Bound states of a network with two attractive vertices and four leads

The wires are AB, AG, BC, DI, EF, FH, FI of length 1; CD, CE, DG of length 2. Half-infinite leads start at A, C and G (two of them). A continuous ψ has the energy ∫ψ′² + Σαψ(vertex)², with α = −1 at E and F; α = 0 at A, C, D and G; α = 1 at B, H and I. Count the levels λ = −κ² below the continuum, and bound them.

Bounds on λ and κ are rounded outwards (lower ones down, upper ones up), and for the supersolution κ coth κℓ is rounded down and κ/sinh κℓ up. Percentages and factors come from the printed bounds, and are rounded up.

For given vertex values, named after the vertices, the least energy is approached with ψ linear on the wires and nearly constant on the leads:

2A² + 3B² + 2C² + 2D² + E²/2 + 2F² + 3G²/2 + 2H² + 3I² − 2AB − 2AG − 2BC − CD − CE − DG − 2DI − 2EF − 2FH − 2FI
= 2(H − F/2)² + 2(A − B/2 − G/2)² + (5/2)(B − 2C/5 − G/5)² + (1/2)(E − C − 2F)² − (1/2)(F + 2C + 2I)² + (9/10)(G − 2C/9 − 5D/9)² + (55/18)(C − D/5 + 36I/55)² + (8/5)(D − 3I/8)² + (305/88)I².

With one negative square, there is exactly one negative level.

Cutting every wire at its midpoint lowers all levels, and forcing ψ = 0 at a vertex's neighbours raises the lowest. Either way, each attractive vertex is left at the centre of a star, whose κ solves one equation.

vertex | cut star | pinned star
E | κ[tanh(κ/2) + tanh(κ)] = 1, κ ≤ 0.888 | unbound: Σ1/ℓ = 3/2 ≥ 1
F | κ[3 tanh(κ/2)] = 1, κ ≤ 0.84 | unbound: Σ1/ℓ = 3 ≥ 1

So λ₁ ≥ −0.789. No pinned star binds, though the network does.

For given vertex values, the least energy plus κ²∫ψ² is a quadratic form. Its matrix Q has the diagonal α + κ×(leads) + Σκ coth κℓ and the off-diagonals −κ/sinh κℓ. At κ = 0.5, (κ coth κℓ, κ/sinh κℓ) is (1.081, 0.960) for ℓ = 1; (0.656, 0.426) for ℓ = 2. Rounded down and applied to (3, 5, 12, 9, 58, 39, 3, 18, 15), Q gives

A: 2.662×3 − 0.960×(5 + 3) = 0.306
B: 3.162×5 − 0.960×(3 + 12) = 1.41
C: 2.893×12 − 0.960×5 − 0.426×(9 + 58) = 1.374
D: 2.393×9 − 0.426×(12 + 3) − 0.960×15 = 0.747
E: 0.737×58 − 0.426×12 − 0.960×39 = 0.194
F: 2.243×39 − 0.960×(58 + 18 + 15) = 0.117
G: 2.737×3 − 0.960×3 − 0.426×9 = 1.497
H: 2.081×18 − 0.960×39 = 0.018
I: 3.162×15 − 0.960×(9 + 39) = 1.35

Such a positive vector with no negative row (a supersolution) makes Q positive semidefinite, so λ₁ ≥ −0.25. In general Q has one negative pivot for each level below −κ². Take the pivots from A to I.

At κ = 0.488 they are 2.64, 2.81, 2.54, 2.30, 0.653, 0.819, 2.21, 0.948, 0.0018, and at 0.487 the negative one is I's −0.031, so −0.23815 ≤ λ₁ ≤ −0.23716.

Against that upper bound, κ² of the deepest cut star overstates the binding energy by at most a factor of 3.4, and the supersolution, with κ set just above the numerical ground state's, overstates it by at most 5.5%.

With R the inverse of the zero-energy form's matrix, changing one α by −1/Rᵥᵥ makes that form singular, and a level passes through zero.

vertex | α | Rᵥᵥ | the count becomes
A | 0 | 347/305 | 2 for α < −305/347 ≈ −0.879
B | 1 | 167/305 | 2 for α < −138/167 ≈ −0.826
C | 0 | 137/305 | 2 for α < −305/137 ≈ −2.23
D | 0 | 203/305 | 2 for α < −305/203 ≈ −1.50
E | −1 | −413/305 | 0 for α ≥ −108/413 ≈ −0.262
F | −1 | −118/305 | 0 for α ≥ 187/118 ≈ 1.58
G | 0 | 413/305 | 2 for α < −305/413 ≈ −0.738
H | 1 | 123/305 | 2 for α < −182/123 ≈ −1.48
I | 1 | 88/305 | 2 for α < −217/88 ≈ −2.47